Three-index conditions on a few orbitals: germane (GeH₄) with Ge–H1 at 3.1 Å, (8e, 8o)

The model geometry is Td, with these bond lengths in Å: each Ge–H 1.53. From there Ge–H1 is set to 3.1 Å, the pieces moving rigidly. H is the Coulomb Hamiltonian of 8 electrons in the 8 natural orbitals of a ¹A′ CASSCF/cc-pVDZ solution, with 14 inner orbitals (10 a′, 4 a″) kept full. This finite model is defined by its integrals in double precision, and its lower bounds say nothing about the continuum.

Orbitals (Cs labels; main atomic weights):
1 (a′): σ(Ge–H); Ge 4s 53%, H2/H3/H4 1s 43%
2 (a′): σ(Ge–H2); Ge 4p 42%, H2 1s 38%
3 (a″): σ(Ge–H3, Ge–H4); H3/H4 1s 57%, Ge 4p 42%
4 (a′): σ(Ge–H1); H1 1s 53%, Ge 4p 38%
5 (a′): σ*(Ge–H1); H1 1s 46%, Ge 4p 40%
6 (a′): σ*(Ge–H); H2/H3/H4 1s 48%, Ge 4s 31%
7 (a′): σ*(Ge–H2); Ge 4p 55%, H2 1s 28%
8 (a″): σ*(Ge–H3, Ge–H4); Ge 4p 55%, H3/H4 1s 42%

The determinant Φ with occupations |22220000⟩ lies at −2077.4634 hartree. E is H's lowest singlet eigenvalue, in millihartree (mEh) from there, and −E will be called the correlation energy. On which orbitals must T1 and T2′ be imposed to mend the DQG lower bound?

Energy bounds are rounded outwards (lower ones down, upper ones up). The gaps and percentages that follow come from the printed numbers.

⟨H⟩ is linear in the one- and two-electron density matrices (the moments), so its minimum under conditions that every state obeys is a lower bound, here certified in interval arithmetic. The minimizing moments are called the optimum. With annihilators a, occupations n = a†a and their total N, ⟨B†B⟩ ≥ 0 for any linear combination B of monomials aa (D), a†a† (Q) or a†a (G). For aaa (T1) or a†aa (T2), the three-electron terms cancel in ⟨B†B + BB†⟩ ≥ 0. T2′ is ⟨B†B + CC†⟩ ≥ 0, where C is of type a†aa and B adds single annihilators to it. The moments are spin-invariant, and obey the sum rules ⟨X(N − 8)⟩ = ⟨XS_z⟩ = 0 for X = 1 or a†a.

Full CI (924 ¹A′ functions) gives a state Ψ with the leading weights |22220000⟩ 0.751, |22202000⟩ 0.212, |11220110⟩ 0.0026, |12120101⟩ 0.0026, |20220020⟩ 0.0026, |22020002⟩ 0.0026 and occupations 1.985, 1.972, 1.972, 1.558, 0.444, 0.028, 0.020, 0.020. Ψ proves E ≤ −127.9096 and is numerically exact, so a lower bound's gap to that is its own slack. DQG gives E ≥ −140.78 in 0.7 s, a gap of 12.8704 mEh, or 10% of the correlation energy.

Restricted to k orbitals, T1 and T2′ are matrices with one row for each operator, or k(2k² − k + 1) spin-adapted rows. The DQG optimum, with (uncertified) occupations 1.973, 1.968, 1.968, 1.559, 0.445, 0.032, 0.027, 0.027, violates them by over 10⁻⁵ on 7 of the 28 pairs, 40 of the 56 triples and 68 of the 70 quadruples of orbitals. An eigenvalue is the least value of a condition's mean square over B with coefficients of norm 1. Each line below adds the conditions on one of the most violated sets to DQG, or on all sets of a size at once, as separate matrices.
orbitals | rows | lowest eigenvalue | E ≥ | DQG gap closed
{5,6} | 14 | −0.0028 | −140.69 | 0.7%
{1,7} | 14 | −0.00090 | −140.77 | 0.1%
{1,4,6} | 48 | −0.0076 | −140.54 | 1.9%
{1,5,6} | 48 | −0.0050 | −140.46 | 2.5%
{4,5,6} | 48 | −0.0040 | −140.40 | 3.0%
{1,4,5,6} | 116 | −0.016 | −138.55 | 17%
{1,4,6,7} | 116 | −0.0088 | −140.40 | 3.0%
{1,4,6,8} | 116 | −0.0088 | −140.47 | 2.4%
{1,2,6,7} | 116 | −0.0082 | −139.82 | 7.5%
all pairs | 392 | – | −140.61 | 1.3%
all triples | 2688 | – | −139.59 | 9.2%
all quadruples | 8120 | – | −136.94 | 30%

Now grow the best of those quadruples, 1 [σ(Ge–H)], 4 [σ(Ge–H1)], 5 [σ*(Ge–H1)] and 6 [σ*(Ge–H)], by adding each time the orbital that exposes the lowest eigenvalue. The DQG optimum violates T1 on the set. Take B₁ = a₆↓a₄↑a₁↑ and B₂ = a₅↓a₄↑a₁↑ (braces are anticommutators).
rounded mean of | Ψ | DQG
{B₁†, B₁} = n₁↑n₄↑n₆↓ + (1−n₁↑)(1−n₄↑)(1−n₆↓) = 1 − n₁↑ − n₄↑ − n₆↓ + n₁↑n₄↑ + n₁↑n₆↓ + n₄↑n₆↓ | 0.0090 | 0.0041
{B₂†, B₂} = n₁↑n₄↑n₅↓ + (1−n₁↑)(1−n₄↑)(1−n₅↓) | 0.0021 | 0.0026
{B₁†, B₂} = [n₁↑n₄↑ − (1−n₁↑)(1−n₄↑)]a†₆↓a₅↓ = −(1 − n₁↑ − n₄↑)a†₆↓a₅↓ | 0.0035 | 0.0056
In the last column the cross term's size exceeds the Cauchy–Schwarz limit √(0.0041×0.0026) = 0.0033. For B = B₁ − B₂, ⟨B†B + BB†⟩ = 0.0041 + 0.0026 − 2×0.0056 = −0.0045, against 0.0041 in Ψ.
The DQG optimum violates T2′ on the set. Take B₁ = a†₅↓a₅↑a₁↓ and B₂ = a†₅↓a₆↑a₁↓.
rounded mean of | Ψ | DQG
{B₁†, B₁} = n₁↓n₅↑(1−n₅↓) + (1−n₁↓)(1−n₅↑)n₅↓ = n₅↓ + n₁↓n₅↑ − n₁↓n₅↓ − n₅↑n₅↓ | 0.0029 | 0.0040
{B₂†, B₂} = n₁↓(1−n₅↓)n₆↑ + (1−n₁↓)n₅↓(1−n₆↑) | 0.0096 | 0.0034
{B₁†, B₂} = [n₁↓(1−n₅↓) − (1−n₁↓)n₅↓]a†₅↑a₆↑ = (n₁↓ − n₅↓)a†₅↑a₆↑ | 0.0030 | 0.0071
In the last column the cross term's size exceeds the Cauchy–Schwarz limit √(0.0040×0.0034) = 0.0037. For B = B₁ − B₂, ⟨B†B + BB†⟩ = 0.0040 + 0.0034 − 2×0.0071 = −0.0068, against 0.0065 in Ψ. With 116 rows on {1,4,5,6} (0.6 s), E ≥ −138.55: 17% of the DQG gap is closed.

Adding orbital 2, 3, 7 or 8 would expose an eigenvalue of −0.0055, −0.0041, −0.0053 or −0.0033, so 2 [σ(Ge–H2)] is next. The previous optimum violates T2′ on the enlarged set. Take B₁ = a†₁↓a₅↑a₂↑, B₂ = a†₂↓a₅↑a₁↑ and B₃ = a†₂↓a₅↑a₄↑.
rounded mean of | Ψ | optimum
{B₁†, B₁} = (1−n₁↓)n₂↑n₅↑ + n₁↓(1−n₂↑)(1−n₅↑) = n₁↓ − n₁↓n₂↑ − n₁↓n₅↑ + n₂↑n₅↑ | 0.0098 | 0.0078
{B₂†, B₂} = n₁↑(1−n₂↓)n₅↑ + (1−n₁↑)n₂↓(1−n₅↑) | 0.0064 | 0.0035
{B₃†, B₃} = (1−n₂↓)n₄↑n₅↑ + n₂↓(1−n₄↑)(1−n₅↑) | 0.0018 | 0.0020
{B₁†, B₂} = −[n₅↑ + (1−n₅↑)]a†₂↑a†₂↓a₁↓a₁↑ = −a†₂↑a†₂↓a₁↓a₁↑ | −0.0034 | −0.0036
{B₁†, B₃} = [n₅↑ + (1−n₅↑)]a†₂↑a†₂↓a₄↑a₁↓ = a†₂↑a†₂↓a₄↑a₁↓ | −0.0003 | 0.0006
{B₂†, B₃} = [(1−n₂↓)n₅↑ − n₂↓(1−n₅↑)]a†₁↑a₄↑ = −(n₂↓ − n₅↑)a†₁↑a₄↑ | 0.0010 | 0.0025
For B = B₁ + 2B₂ − 2B₃, the last column gives ⟨B†B + BB†⟩ = 0.0078 + 4×0.0035 + 4×0.0020 − 4×0.0036 − 4×0.0006 − 8×0.0025 = −0.0070, against 0.0222 in Ψ. With 230 rows on {1,2,4,5,6} (0.9 s), E ≥ −138.00: 22% of the DQG gap is closed.

Adding orbital 3, 7 or 8 would expose an eigenvalue of −0.0058, −0.0096 or −0.0052, so 7 [σ*(Ge–H2)] is next. The previous optimum violates T1 on the enlarged set. Take B₁ = a₆↑a₅↑a₂↑, B₂ = a₇↑a₅↑a₂↑ and B₃ = a₇↑a₅↑a₄↑.
rounded mean of | Ψ | optimum
{B₁†, B₁} = n₂↑n₅↑n₆↑ + (1−n₂↑)(1−n₅↑)(1−n₆↑) = 1 − n₂↑ − n₅↑ − n₆↑ + n₂↑n₅↑ + n₂↑n₆↑ + n₅↑n₆↑ | 0.0080 | 0.0066
{B₂†, B₂} = n₂↑n₅↑n₇↑ + (1−n₂↑)(1−n₅↑)(1−n₇↑) | 0.0062 | 0.0038
{B₃†, B₃} = n₄↑n₅↑n₇↑ + (1−n₄↑)(1−n₅↑)(1−n₇↑) | 0.0009 | 0.0006
{B₁†, B₂} = [n₂↑n₅↑ − (1−n₂↑)(1−n₅↑)]a†₆↑a₇↑ = −(1 − n₂↑ − n₅↑)a†₆↑a₇↑ | 0.0030 | 0.0035
{B₁†, B₃} = [n₅↑ + (1−n₅↑)]a†₂↑a†₆↑a₇↑a₄↑ = a†₂↑a†₆↑a₇↑a₄↑ | −0.0009 | −0.0014
{B₂†, B₃} = [n₅↑n₇↑ − (1−n₅↑)(1−n₇↑)]a†₂↑a₄↑ = −(1 − n₅↑ − n₇↑)a†₂↑a₄↑ | 0.0005 | 0.0014
For B = B₁ − B₂ + 2B₃, the last column gives ⟨B†B + BB†⟩ = 0.0066 + 0.0038 + 4×0.0006 − 2×0.0035 − 4×0.0014 − 4×0.0014 = −0.0054, against 0.0062 in Ψ.
The previous optimum violates T2′ on the enlarged set. Take B₁ = a†₇↓a₆↑a₂↑, B₂ = a†₆↓a₇↑a₁↑ and B₃ = a†₇↓a₇↑a₂↑, with {B₁†, B₂} = 0.
rounded mean of | Ψ | optimum
{B₁†, B₁} = n₂↑n₆↑(1−n₇↓) + (1−n₂↑)(1−n₆↑)n₇↓ = n₇↓ + n₂↑n₆↑ − n₂↑n₇↓ − n₆↑n₇↓ | 0.01154 | 0.01108
{B₂†, B₂} = n₁↑(1−n₆↓)n₇↑ + (1−n₁↑)n₆↓(1−n₇↑) | 0.00791 | 0.00747
{B₃†, B₃} = n₂↑n₇↑(1−n₇↓) + (1−n₂↑)(1−n₇↑)n₇↓ | 0.00551 | 0.00353
{B₁†, B₃} = [n₂↑(1−n₇↓) − (1−n₂↑)n₇↓]a†₆↑a₇↑ = (n₂↑ − n₇↓)a†₆↑a₇↑ | 0.00482 | 0.00440
{B₂†, B₃} = −[n₇↑ + (1−n₇↑)]a†₁↑a†₇↓a₆↓a₂↑ = −a†₁↑a†₇↓a₆↓a₂↑ | 0.00353 | 0.00430
For B = B₁ + B₂ − 2B₃, the last column gives ⟨B†B + BB†⟩ = 0.01108 + 0.00747 + 4×0.00353 − 4×0.00440 − 4×0.00430 = −0.00213, against 0.00809 in Ψ. With 402 rows on {1,2,4,5,6,7} (2.2 s), E ≥ −134.45: 49% of the DQG gap is closed.

Adding orbital 3 or 8 would expose an eigenvalue of −0.0043 or −0.0063, so 8 [σ*(Ge–H3, Ge–H4)] is next. The previous optimum violates T1 on the enlarged set. Take B₁ = a₈↑a₇↑a₂↓, B₂ = a₈↑a₅↑a₁↓, B₃ = a₈↑a₆↑a₁↓ and B₄ = a₈↑a₅↑a₄↓.
rounded mean of | Ψ | optimum
{B₁†, B₁} = n₂↓n₇↑n₈↑ + (1−n₂↓)(1−n₇↑)(1−n₈↑) = 1 − n₂↓ − n₇↑ − n₈↑ + n₂↓n₇↑ + n₂↓n₈↑ + n₇↑n₈↑ | 0.00627 | 0.00692
{B₂†, B₂} = n₁↓n₅↑n₈↑ + (1−n₁↓)(1−n₅↑)(1−n₈↑) | 0.00564 | 0.00569
{B₃†, B₃} = n₁↓n₆↑n₈↑ + (1−n₁↓)(1−n₆↑)(1−n₈↑) | 0.00246 | 0.00390
{B₄†, B₄} = n₄↓n₅↑n₈↑ + (1−n₄↓)(1−n₅↑)(1−n₈↑) | 0.00117 | 0.00113
{B₁†, B₂} = [n₈↑ + (1−n₈↑)]a†₂↓a†₇↑a₅↑a₁↓ = a†₂↓a†₇↑a₅↑a₁↓ | −0.00108 | −0.00130
{B₁†, B₃} = [n₈↑ + (1−n₈↑)]a†₂↓a†₇↑a₆↑a₁↓ = a†₂↓a†₇↑a₆↑a₁↓ | −0.00297 | −0.00377
{B₁†, B₄} = [n₈↑ + (1−n₈↑)]a†₂↓a†₇↑a₅↑a₄↓ = a†₂↓a†₇↑a₅↑a₄↓ | −0.00019 | −0.00005
{B₂†, B₃} = [n₁↓n₈↑ − (1−n₁↓)(1−n₈↑)]a†₅↑a₆↑ = −(1 − n₁↓ − n₈↑)a†₅↑a₆↑ | −0.00050 | −0.00122
{B₂†, B₄} = [n₅↑n₈↑ − (1−n₅↑)(1−n₈↑)]a†₁↓a₄↓ = −(1 − n₅↑ − n₈↑)a†₁↓a₄↓ | 0.00126 | 0.00243
{B₃†, B₄} = [n₈↑ + (1−n₈↑)]a†₁↓a†₆↑a₅↑a₄↓ = a†₁↓a†₆↑a₅↑a₄↓ | −0.00026 | 0.00005
For B = B₁ + 2B₂ + 2B₃ − 3B₄, the last column gives ⟨B†B + BB†⟩ = 0.00692 + 4×0.00569 + 4×0.00390 + 9×0.00113 − 4×0.00130 − 4×0.00377 + 6×0.00005 − 8×0.00122 − 12×0.00243 − 12×0.00005 = −0.00405, against 0.01814 in Ψ.
The previous optimum violates T2′ on the enlarged set. Take B₁ = a†₆↓a₈↑a₇↑, B₂ = a†₇↓a₈↑a₇↑ and B₃ = a†₈↓a₇↑a₆↑.
rounded mean of | Ψ | optimum
{B₁†, B₁} = (1−n₆↓)n₇↑n₈↑ + n₆↓(1−n₇↑)(1−n₈↑) = n₆↓ − n₆↓n₇↑ − n₆↓n₈↑ + n₇↑n₈↑ | 0.00722 | 0.00844
{B₂†, B₂} = n₇↑(1−n₇↓)n₈↑ + (1−n₇↑)n₇↓(1−n₈↑) | 0.00437 | 0.00538
{B₃†, B₃} = n₆↑n₇↑(1−n₈↓) + (1−n₆↑)(1−n₇↑)n₈↓ | 0.00548 | 0.00217
{B₁†, B₂} = −[n₇↑n₈↑ − (1−n₇↑)(1−n₈↑)]a†₇↓a₆↓ = (1 − n₇↑ − n₈↑)a†₇↓a₆↓ | 0.00000 | −0.00079
{B₁†, B₃} = [n₇↑ + (1−n₇↑)]a†₈↑a†₈↓a₆↓a₆↑ = a†₈↑a†₈↓a₆↓a₆↑ | 0.00439 | 0.00429
{B₂†, B₃} = [n₇↑ + (1−n₇↑)]a†₈↑a†₈↓a₇↓a₆↑ = a†₈↑a†₈↓a₇↓a₆↑ | 0.00183 | 0.00140
For B = B₁ + B₂ − 2B₃, the last column gives ⟨B†B + BB†⟩ = 0.00844 + 0.00538 + 4×0.00217 − 2×0.00079 − 4×0.00429 − 4×0.00140 = −0.00184, against 0.00863 in Ψ. With 644 rows on {1,2,4,5,6,7,8} (3.3 s), E ≥ −132.59: 64% of the DQG gap is closed.

Orbital 3 [σ(Ge–H3, Ge–H4)] comes last. With 968 rows on {1,2,3,4,5,6,7,8} (6.9 s), E ≥ −128.0813: 99% of the DQG gap is closed, and 0.1717 mEh (0.13% of the correlation energy) is left.

Leaving one orbital out loses part of the full gain, from DQG to T1 and T2′ on all orbitals:
orbital | occupation in Ψ | E ≥ | share of the full gain lost
1 [σ(Ge–H)] | 1.985 | −135.06 | 55%
2 [σ(Ge–H2)] | 1.972 | −133.65 | 44%
3 [σ(Ge–H3, Ge–H4)] | 1.972 | −132.59 | 36%
4 [σ(Ge–H1)] | 1.558 | −132.92 | 38%
5 [σ*(Ge–H1)] | 0.444 | −133.71 | 44%
6 [σ*(Ge–H)] | 0.028 | −135.28 | 57%
7 [σ*(Ge–H2)] | 0.020 | −133.86 | 46%
8 [σ*(Ge–H3, Ge–H4)] | 0.020 | −132.77 | 37%

So 7 of the 8 orbitals, with 67% of the rows, bring 64% of what all 8 gain.